Sturmian bounds for Li₂H₄⁹⁺ as a piece of the simple cubic lattice

Nuclei 1–6, of charges 1, 3, 1, 1, 3, 1, are fixed at (0,0,0), (0,1,0), (0,1,1), (0,2,1), (1,2,1) and (2,2,1), in units of 0.5. An electron in ℝ³, at distances r₁, …, r₆ from them, has H = −½Δ − 1/r₁ − 3/r₂ − 1/r₃ − 1/r₄ − 3/r₅ − 1/r₆ in atomic units. We enclose its ground energy E.

Bounds are rounded outwards (lower ones down, upper ones up), and the ratios Mv/v up for E's lower bound and down for its upper one. Gaps and percentages of −E come from the printed bounds.

The point group is C₁, and no two sites are equivalent. The table gives the distances Rᵢⱼ, the potential of the other charges Zⱼ, and ⟨H⟩ (rounded up) in each nucleus's own 1s orbital. Distances, overlaps and matrices are shown rounded, but used unrounded.
site | to 1 | to 2 | to 3 | to 4 | to 5 | to 6 | Σ Zⱼ/Rᵢⱼ | 1s energy
1 | 0 | 0.5 | 0.707 | 1.12 | 1.22 | 1.5 | 11.4 | −7.27
2 | 0.5 | 0 | 0.5 | 0.707 | 0.866 | 1.22 | 9.69 | −13.5
3 | 0.707 | 0.5 | 0 | 0.5 | 0.707 | 1.12 | 14.6 | −8.08
4 | 1.12 | 0.707 | 0.5 | 0 | 0.5 | 1 | 14.1 | −7.98
5 | 1.22 | 0.866 | 0.707 | 0.5 | 0 | 0.5 | 9.69 | −13.5
6 | 1.5 | 1.22 | 1.12 | 1 | 0.5 | 0 | 11.0 | −7.17
Site 2 gives E ≤ −13.5, and merging all 10 units of charge gives E ≥ −50.

In the inner product of −½Δ + k²/2, k/rᵢ = Σₙ Pᵢₙ/n, where Pᵢₙ projects on the n² Sturmians of shell n about site i (hydrogen orbitals, all with exponent k). So H ≥ −k²/2 exactly when K = Σ ZᵢPᵢₙ/n is at most k (Birman–Schwinger). Past shell N, replacing 1/n by 1/(N+1) raises K and gives a lower bound on E, while replacing it by 0 gives an upper bound. As Σₙ Pᵢₙ = 1, either leaves a finite matrix.

For N = 1, K ≤ 5 + ½Σ ZᵢPᵢ₁, and that sum's nonzero eigenvalues are those of Mᵢⱼ = S(Rᵢⱼ)Zⱼ, with the overlap S(R) = (1+kR)e^(−kR). For a positive v, the top one lies between the least and greatest (Mv)ᵢ/vᵢ (Collatz–Wielandt). At k = 6.7, S(0.5) = 0.153, S(0.707) = 0.050, S(0.866) = 0.021, S(1) = 0.0095, S(1.12) = 0.0047, S(1.22) = 0.0025 and the rest are under 0.0005. Here are M and a v:
M | 1 | 2 | 3 | 4 | 5 | 6 | v | Mv/v
1 | 1 | 0.458 | 0.050 | 0.005 | 0.008 | <0.001 | 1 | 1.987
2 | 0.153 | 3 | 0.153 | 0.050 | 0.062 | 0.003 | 2 | 3.241
3 | 0.050 | 0.458 | 1 | 0.153 | 0.151 | 0.005 | 1 | 2.425
4 | 0.005 | 0.151 | 0.153 | 1 | 0.458 | 0.009 | 1 | 2.385
5 | 0.003 | 0.062 | 0.050 | 0.153 | 3 | 0.153 | 2 | 3.241
6 | <0.001 | 0.008 | 0.005 | 0.009 | 0.458 | 1 | 1 | 1.946
So K ≤ 5 + 3.241/2 ≤ 6.7, and E ≥ −22.445.
For the upper bound, K ≥ Σ ZᵢPᵢ₁. At k = 4, S(0.5) = 0.406, S(0.707) = 0.226, S(0.866) = 0.140, S(1) = 0.092, S(1.12) = 0.063, S(1.22) = 0.044 and S(1.5) = 0.017. Here are M and a v:
M | 1 | 2 | 3 | 4 | 5 | 6 | v | Mv/v
1 | 1 | 1.218 | 0.226 | 0.063 | 0.132 | 0.017 | 5 | 4.091
2 | 0.406 | 3 | 0.406 | 0.226 | 0.419 | 0.044 | 10 | 4.040
3 | 0.226 | 1.218 | 1 | 0.406 | 0.679 | 0.063 | 7 | 4.216
4 | 0.063 | 0.679 | 0.406 | 1 | 1.218 | 0.092 | 7 | 4.038
5 | 0.044 | 0.419 | 0.226 | 0.406 | 3 | 0.406 | 9 | 4.162
6 | 0.017 | 0.132 | 0.063 | 0.092 | 1.218 | 1 | 4 | 4.361
So K reaches 4.038 ≥ 4, and E ≤ −8.

More shells, with k tuned, give these bounds in interval arithmetic.
N | functions | tail 10/(N+1) | lower | upper | gap/(−E) | time
1 | 6 | 5 | −21.7 | −8.2 | 90% | 20 ms
2 | 30 | 10/3 | −16.6 | −11.8 | 32% | 20 ms
3 | 84 | 5/2 | −15.6 | −13.9 | 11% | 30 ms
4 | 180 | 2 | −15.31 | −14.68 | 4.2% | 50 ms
6 | 546 | 10/7 | −15.18 | −14.99 | 1.3% | 0.3 s
8 | 1224 | 10/9 | −15.141 | −15.062 | 0.52% | 2.0 s
9 | 1710 | 1 | −15.134 | −15.077 | 0.38% | 3.8 s
From N = 6 to 9 the gap falls like N^−3.0. The upper bound passes site 2's −13.5 by N = 3. An uncertified Ritz calculation in 312 Gaussians gives −15.112.

A cut only misprices the weight beyond it. Here, uncertified, are the N = 9 trial state's weights ⟨Pᵢₙ⟩ in percent, the Gaussians' ⟨1/rᵢ⟩ = −∂E/∂Zᵢ, and the same derivative of the N = 2 lower bound.
site | n=1 | 2 | 3 | 4 | 5 | n>5 | ⟨1/rᵢ⟩ | at N=2
1 | 5.7 | 23.1 | 32.6 | 19.8 | 8.8 | 10.0 | 1.33 | 1.80
2 | 39.6 | 27.9 | 18.5 | 8.2 | 2.3 | 3.5 | 2.33 | 3.07
3 | 24.0 | 45.4 | 20.6 | 4.6 | 2.2 | 3.2 | 2.04 | 2.20
4 | 21.2 | 44.5 | 23.5 | 5.0 | 2.5 | 3.3 | 1.97 | 2.14
5 | 37.6 | 27.0 | 19.9 | 9.1 | 2.6 | 3.8 | 2.27 | 2.97
6 | 4.3 | 19.2 | 31.4 | 23.0 | 11.1 | 11.0 | 1.24 | 1.74
So ⟨−½Δ⟩ ≈ −15.11 + 1.33 + 3×2.33 + 2.04 + 1.97 + 3×2.27 + 1.24 ≈ 5.3. Cutting only some sites from 6 shells to 2 drops the lower bound from −15.18 to −15.49 for {5} (2.1% of −E), −15.47 for {2} (1.9%), −15.41 for {6} (1.5%), −15.38 for {1} (1.3%), −15.25 for {4} (0.46%) and −15.24 for {3} (0.40%).

Multiplying every length by t, at N = 6, with the nuclear repulsion U ≥ 54.64/t:
t | E | gap/(−E) | E + U at least
0.25 | [−32.339, −32.285] | 0.17% | 186
0.5 | [−23.100, −23.017] | 0.36% | 86.1
0.75 | [−18.20, −18.07] | 0.72% | 54.6
1 | [−15.18, −14.99] | 1.3% | 39.4
1.25 | [−13.14, −12.88] | 2.0% | 30.5
1.5 | [−11.71, −11.34] | 3.3% | 24.7
2 | [−9.93, −9.22] | 7.7% | 17.3
E rises with t (Lieb–Simon), so each row's lower bound holds out to the next, starting from −50 at t = 0. That keeps E + U above Li²⁺'s −4.5 for all t ≤ 2.